Squares of differential operators for a quartic dispersion

(a) On the line, with p = −i d/dx, let H = p⁴ + 4p² + 2x⁴ − (1/2)x². Enclose E₀, the infimum of ⟨H⟩.
(b) As in (a), with H = p⁴ + 4p² + 2x⁴ − x².
(c) As in (a), with H = p⁴ + 4p² + 2x⁴ − 2x².

Bounds are rounded outwards (lower ones down, upper ones up). Gaps and percentages come from the rounded numbers as printed.

(a) H is real, so take ψ real. Products are reduced by parts: ∫fψψ′ = −½∫f′ψ², ∫fψ′ψ″ = −½∫f′ψ′² and ∫fψψ″ = ∫(½f″ψ² − fψ′²).

The squares
  ‖ψ″ + (1/2)ψ‖² = ⟨p⁴ − p² + 1/4⟩
  2‖x²ψ − (3/4)ψ‖² = ⟨2x⁴ − 3x² + 9/8⟩
  5‖ψ′ + (7/10)xψ‖² = ⟨5p² + (49/20)x² − 7/2⟩
  (1/20)‖xψ‖² = ⟨(1/20)x²⟩
add up to ⟨H − 17/8⟩, so E₀ ≥ 17/8 = 2.125.

Mixing xψ′ into the squares does better:
  ‖ψ″ + (7/5)x²ψ + (33/20)xψ′ + (1/2)ψ‖² = ⟨p⁴ − (31/400)px²p − (53/20)p² + (49/25)x⁴ − (553/100)x² + 89/40⟩
  (1/25)‖x²ψ + xψ′ − (5/4)ψ‖² = ⟨(1/25)px²p + (1/25)x⁴ − (11/50)x² + 9/80⟩
  (3/80)‖xψ′ + (2/3)ψ‖² = ⟨(3/80)px²p − 1/120⟩
  (133/20)‖ψ′ + (118/133)xψ‖² = ⟨(133/20)p² + (3481/665)x² − 59/10⟩
  (41/2660)‖xψ‖² = ⟨(41/2660)x²⟩
These add up to ⟨H − 857/240⟩, so E₀ ≥ 857/240 > 3.570.

The state e^(−x²/2) has ⟨p⁴⟩ = 3/4, ⟨p²⟩ = 1/2, ⟨x⁴⟩ = 3/4 and ⟨x²⟩ = 1/2, so E₀ ≤ 3/4 + 2 + 3/2 − 1/4 = 4.

The state (1 + x²/2)e^(−3x²/4) has ⟨p⁴⟩ = 171/272, ⟨p²⟩ = 31/68, ⟨x⁴⟩ = 131/153 and ⟨x²⟩ = 29/51, so E₀ ≤ 171/272 + 31/17 + 262/153 − 29/102 = 9499/2448 < 3.881.

So 3.570 ≤ E₀ ≤ 3.881, a gap of 8.1% of the height above the least value of H's Weyl symbol (3.85). Numerically (uncertified) E₀ ≈ 3.8232. On the same scale the lower bounds 2.125 and 3.570 miss it by 44% and 6.6%, and the upper bounds 4.000 and 3.881 by 4.6% and 1.5%.

(b) The squares
  ‖ψ″ + (1/4)ψ‖² = ⟨p⁴ − (1/2)p² + 1/16⟩
  2‖x²ψ − (3/4)ψ‖² = ⟨2x⁴ − 3x² + 9/8⟩
  (9/2)‖ψ′ + (2/3)xψ‖² = ⟨(9/2)p² + 2x² − 3⟩
add up to ⟨H − 29/16⟩, so E₀ ≥ 29/16 > 1.81.

The state e^(−x²/2) has ⟨p⁴⟩ = 3/4, ⟨p²⟩ = 1/2, ⟨x⁴⟩ = 3/4 and ⟨x²⟩ = 1/2, so E₀ ≤ 3/4 + 2 + 3/2 − 1/2 = 15/4 = 3.75.

The state (1 + x²/2)e^(−3x²/4) has ⟨p⁴⟩ = 171/272, ⟨p²⟩ = 31/68, ⟨x⁴⟩ = 131/153 and ⟨x²⟩ = 29/51, so E₀ ≤ 171/272 + 31/17 + 262/153 − 29/51 = 8803/2448 < 3.60.

So 1.81 ≤ E₀ ≤ 3.60, a gap of 49% of the height above the least value of H's Weyl symbol (3.67). Numerically (uncertified) E₀ ≈ 3.542. On the same scale the lower bound misses it by 47%, and the upper bounds 3.75 and 3.60 by 5.7% and 1.6%.

(c) The squares
  ‖ψ″ + (1/4)ψ‖² = ⟨p⁴ − (1/2)p² + 1/16⟩
  2‖x²ψ − (7/8)ψ‖² = ⟨2x⁴ − (7/2)x² + 49/32⟩
  (9/2)‖ψ′ + (5/9)xψ‖² = ⟨(9/2)p² + (25/18)x² − 5/2⟩
  (1/9)‖xψ‖² = ⟨(1/9)x²⟩
add up to ⟨H − 29/32⟩, so E₀ ≥ 29/32 > 0.906.

Mixing xψ′ into the squares does better:
  ‖ψ″ + (7/5)x²ψ + (33/20)xψ′ + (2/5)ψ‖² = ⟨p⁴ − (31/400)px²p − (49/20)p² + (49/25)x⁴ − (581/100)x² + 23/10⟩
  (1/25)‖x²ψ + xψ′ − (3/2)ψ‖² = ⟨(1/25)px²p + (1/25)x⁴ − (6/25)x² + 3/20⟩
  (3/80)‖xψ′‖² = ⟨(3/80)px²p⟩
  (129/20)‖ψ′ + (34/43)xψ‖² = ⟨(129/20)p² + (867/215)x² − 51/10⟩
  (3/172)‖xψ‖² = ⟨(3/172)x²⟩
These add up to ⟨H − 53/20⟩, so E₀ ≥ 53/20 = 2.65.

The state e^(−2x²/5) has ⟨p⁴⟩ = 12/25, ⟨p²⟩ = 2/5, ⟨x⁴⟩ = 75/64 and ⟨x²⟩ = 5/8, so E₀ ≤ 12/25 + 8/5 + 75/32 − 5/4 = 2539/800 < 3.174.

The state (1 + x²/3)e^(−2x²/3) has ⟨p⁴⟩ = 140/249, ⟨p²⟩ = 110/249, ⟨x⁴⟩ = 4833/5312 and ⟨x²⟩ = 381/664, so E₀ ≤ 140/249 + 440/249 + 4833/2656 − 381/332 = 23915/7968 < 3.002.

So 2.650 ≤ E₀ ≤ 3.002, a gap of 10% of the height above the least value of H's Weyl symbol (3.45). Numerically (uncertified) E₀ ≈ 2.9537. On the same scale the lower bounds 0.906 and 2.650 miss it by 59% and 8.8%, and the upper bounds 3.174 and 3.002 by 6.4% and 1.4%.